Hydrogen at the focus of a hard spheroid

Let r₁ and r₂ be the distances from z = −2 and z = 2 on the axis. An electron is kept to r₁ + r₂ < 20, with ψ = 0 on the boundary and H = −½∇² − 1/r₂, in atomic units. Enclose E, the lowest level with L_z = 1, in the 3D continuum.

Bounds are rounded outwards (lower ones down, upper ones up), as are the least and greatest ratios before they are added. Gaps come from the printed numbers.

Removing the wall gives E ≥ −1/8. The ball of radius 8 about the nucleus fits inside, so a local-energy bound in it gives E ≤ −0.1044. The ball of radius 12 contains the cavity, so a local-energy bound in it gives E ≥ −0.1233.

With ξ, η = (r₁ ± r₂)/4 and ψ = (x + iy) f(ξ)g(η), 2r₁r₂(H − ε)ψ/ψ = α(ξ) + β(η), where
  αf = (1 − ξ²)f″ − 4ξf′ − (8εξ² + 4ξ)f,
  βg = (η² − 1)g″ + 4ηg′ + (8εη² − 4η)g.
For positive f and g that vanish at the wall, min α + min β ≥ 0 proves E ≥ ε, and max α + max β ≤ 0 proves E ≤ ε, since (H − ε)ψ/ψ then has one sign (Barta). Put ξ = 1 + 4t in f and η = 1 − 2t in g, with derivatives in t from now on. When a quotient's numerator and denominator are expanded in t^j(1 − t)^(n − j), it is a weighted mean of the ratios of their coefficients.

At ε = −0.15:
  αf = −(½t + t²)f″ − (1 + 4t)f′ − (2.8 + 6.4t − 19.2t²)f, and a finite α needs f″(1) = −(10/3)f′(1),
  f = (1 − t)(47 − 144t + 204t² − 159t³ + 67t⁴ − 12t⁵) = 47 − 191t + 348t² − 363t³ + 226t⁴ − 79t⁵ + 12t⁶,
  α = (59.4 + 13.4t − 138.2t² − 742.2t³ + 2486.8t⁴ − 2800t⁵ + 1363.2t⁶ − 230.4t⁷)/(47 − 144t + 204t² − 159t³ + 67t⁴ − 12t⁵),
  with ratios 59.4/47 ≈ 1.264, 429.2/185 ≈ 2.320, 1189.6/327 ≈ 3.638, 846.8/346 ≈ 2.447, 483/236 ≈ 2.047, 273.6/102 ≈ 2.682, 60/26 ≈ 2.308, 12/3 ≈ 4.000.
  βg = −(t − t²)g″ − (2 − 4t)g′ − (5.2 − 12.8t + 4.8t²)g,
  g = 14 − 28t + 26t² − 13t³ + 3t⁴,
  β = (−16.8 + 56.8t − 144.8t² + 240.8t³ − 222.8t⁴ + 100.8t⁵ − 14.4t⁶)/(14 − 28t + 26t² − 13t³ + 3t⁴),
  with ratios −16.8/14 ≈ −1.200, −44/56 ≈ −0.786, −112.8/96 ≈ −1.175, −106.4/91 ≈ −1.169, −53.2/50 ≈ −1.064, −18.4/15 ≈ −1.227, −0.4/2 ≈ −0.200.
Since 1.26 − 1.23 > 0, E ≥ −0.15.

At ε = −0.08:
  αf = −(½t + t²)f″ − (1 + 4t)f′ − (3.36 + 10.88t − 10.24t²)f,
  f = (1 − t)(21 − 41t + 36t² − 16t³ + 3t⁴) = 21 − 62t + 77t² − 52t³ + 19t⁴ − 3t⁵,
  α = (−8.56 − 11.72t + 161.16t² − 390.76t³ + 412.64t⁴ − 196.48t⁵ + 30.72t⁶)/(21 − 41t + 36t² − 16t³ + 3t⁴),
  with ratios −8.56/21 ≈ −0.408, −63.08/85 ≈ −0.742, −25.84/146 ≈ −0.177, −34.52/138 ≈ −0.250, −38.28/76 ≈ −0.504, −8.8/23 ≈ −0.383, −3/3 ≈ −1.000.
  βg = −(t − t²)g″ − (2 − 4t)g′ − (4.64 − 10.56t + 2.56t²)g,
  g = 5 − 6t + 2t²,
  β = (−11.2 + 44.64t − 65.44t² + 36.48t³ − 5.12t⁴)/(5 − 6t + 2t²),
  with ratios −11.2/5 ≈ −2.240, −0.16/14 ≈ −0.011, 1.28/14 ≈ 0.091, −5.28/6 ≈ −0.880, −0.64/1 ≈ −0.640.
Since −0.17 + 0.10 < 0, E ≤ −0.08.

Polynomials fitted to flatten α and β do better, and are checked exactly. Numerical solutions guide the fits and each ε. The ranges are taken at ε ≈ E, and gaps are relative to the free level's binding 1/8. Degrees 2, 3 and 4 gave no enclosure.
degree | range of α | range of β | lower | upper | relative gap | seconds
6 | 0.17 | 4.0e-4 | −0.1216 | −0.1145 | 0.057 | 0.2
8 | 0.0042 | 2.0e-6 | −0.11658 | −0.11645 | 0.0010 | 0.2
11 | 6.0e-6 | 2.8e-10 | −0.11651192 | −0.11651173 | 1.5e-6 | 0.2
15 | 2.3e-10 | 4.5e-15 | −0.1165118210452 | −0.1165118210361 | 7.3e-11 | 0.2
α and β approach the separation constants 0.9812 and −0.9812 (uncertified).

Scaling the wall and both foci together:
focus's z | lower | upper
1.4 | −0.07999 | −0.07998
1.8 | −0.11025 | −0.11024
2 | −0.11652 | −0.11651
2.8 | −0.12415 | −0.12414